Bounds on the spin states of ions of spin 1/2 and 1 joined by a ligand at 150°

The cluster has five orbitals and seven electrons, with model parameters in eV:
- ion A: orbital d₁ at ε = 2; U = 3
- ligand L: orbitals x and y at ε = −8; U = 4, J = 0.8
- ion B: orbitals d₁ and d₂ at ε = 0; U = 3, J = 0.5
Each atom has Σ εᵢnᵢ + U Σ nᵢ↑nᵢ↓, plus Kanamori's (U − 5J/2)nᵢnⱼ − 2J Sᵢ·Sⱼ + J(c†ᵢ↑c†ᵢ↓cⱼ↓cⱼ↑ + h.c.) for each pair of its orbitals. The hopping −t Σσ (c†ᵢσ cⱼσ + h.c.) has t = 0.58 for A(d₁)–L(x); t = −0.58 for B(d₁)–L(x); t = 0.16 for A(d₁)–L(y) and B(d₁)–L(y).

E(S) is this finite model's lowest energy with total spin S, measured from −12.5 eV, the rounded minimum without hopping. Which spin is lowest, and how much of the Hilbert space does a proof need?

Bounds are rounded outwards (lower ones down, upper ones up, after a tiny safety margin that can shift even round values). Unless stated otherwise, differences and percentages come from the printed numbers.

Write n(s) for an atom with n electrons and spin s. The atomic multiplets used below are
- A: 0(0) at 0; 1(1/2) at 2; 2(0) at 7
- L: 2(1) at −14.4; 2(0) at −12.8 and −11.2; 3(1/2) at −16; 4(0) at −16
- B: 1(1/2) at 0; 2(1) at 1.5; 2(0) at 2.5; 3(1/2) at 6.5

Sort the states of spin S into classes by the multiplet on each atom. If a state's parts have lengths xₖ, then ⟨H⟩ ≥ Σ fₖxₖ² − 2Σ τₖₗxₖxₗ, where fₖ is class k's atomic energy and τₖₗ, for l < k, is the norm of the hopping between two classes. So this comparison matrix's lowest eigenvalue bounds E(S) from below. H also conserves the parity of the electron count in each of {A(d₁), L(x), L(y), B(d₁)} and B(d₂), so each parity sector can have its own matrix, and E(S) is at least the least of their bounds. Numerically a lowest state lies in (even, odd) for S = 1/2 and 3/2. There the matrix has 10 classes for S = 1/2 and four classes for S = 3/2.

class | A L B | f | τ to earlier rows, S = 1/2 | τ to earlier rows, S = 3/2 | x² at the bound, S = 1/2 | true weight
1 | 1(1/2) 4(0) 2(1) | 0 | – | – | 0.960 | 0.970
2 | 1(1/2) 4(0) 2(0) | 1 | – | no such state | 0.006 | <10⁻⁵
3 | 0(0) 4(0) 3(1/2) | 3 | – | no such state | 0.001 | 0.0006
4 | 2(0) 4(0) 1(1/2) | 3.5 | – | no such state | 0.0007 | 0.0004
5 | 1(1/2) 3(1/2) 3(1/2) | 5 | 0.602 to 1, 0.602 to 2, 0.851 to 3 | 0.602 to 1 | 0.018 | 0.015
6 | 2(0) 3(1/2) 2(1) | 5 | 0.602 to 1, 0.737 to 4 | 0.602 to 1 | 0.014 | 0.014
7 | 2(0) 3(1/2) 2(0) | 6 | 0.602 to 2, 0.425 to 4 | no such state | 0.0001 | <10⁻⁵
8 | 2(0) 2(1) 3(1/2) | 11.6 | 0.602 to 5, 0.301 to 6, 0.521 to 7 | 0.602 to 5, 0.602 to 6 | 0.0001 | <10⁻⁵
9 | 2(0) 2(0) 3(1/2) | 13.2 | 0.602 to 5, 0.521 to 6, 0.301 to 7 | no such state | 0.0001 | 0.00009
10 | 2(0) 2(0) 3(1/2) | 14.8 | 0.602 to 5, 0.521 to 6, 0.301 to 7 | no such state | 0.0001 | 0.00005

With their entries unrounded, the matrices' lowest eigenvalues are at least −0.1556 and −0.1425. Next, keep all states below a cut in f. Alone they give an upper bound. Keeping their coupling to the rest, whose own block is replaced by floors from its comparison matrix, gives a lower bound. For S = 1/2 the cuts keep 1, 4, 18, 26 and 37 of 40 states. The last row is a verified diagonalization, and the others took 0.1 s in all.

method | E(1/2) | E(3/2)
classes by charge alone | ≥ −0.2240 | ≥ −0.1429
classes by multiplet | ≥ −0.1605 | ≥ −0.1429
classes by multiplet and parity | ≥ −0.1556 | ≥ −0.1425
cut at 1 eV | [−0.156, 0.001] | [−0.143, 0.001]
cut at 3 eV | [−0.156, 0.001] | [−0.143, 0.001]
cut at 6 eV | [−0.1463, −0.1441] | [−0.1413, −0.1408]
cut at 10 eV | [−0.1463, −0.1441] | [−0.1413, −0.1408]
cut at 16 eV | [−0.1463, −0.1462] | [−0.1413, −0.1412]
all states | [−0.14621, −0.14620] | [−0.14128, −0.14127]

For S = 1/2 the multiplet bound in the sector shown misses the last row's upper end by 0.0094 eV, or 6.4% of |E(1/2)|, which measures the gain from hopping. Making the true state's couplings between classes all negative accounts for <0.1% of the unrounded slack; that part is interference around loops of classes. The ground state is a doublet, and the quartet is 4.92 to 4.94 meV higher. Given its upper bound, the rows down to classes by charge alone already exclude the other spin shown.

With every hopping scaled, the bound by multiplet and parity and a numerical eigenvector give these brackets.

factor | E(1/2) | E(3/2) | width/|E(1/2)|
0.25 | [−0.00910, −0.00905] | [−0.00905, −0.00903] | 0.55%
0.5 | [−0.03686, −0.03629] | [−0.03606, −0.03597] | 1.6%
1.5 | [−0.381, −0.332] | [−0.3147, −0.3089] | 15%
2 | [−0.741, −0.598] | [−0.546, −0.529] | 24%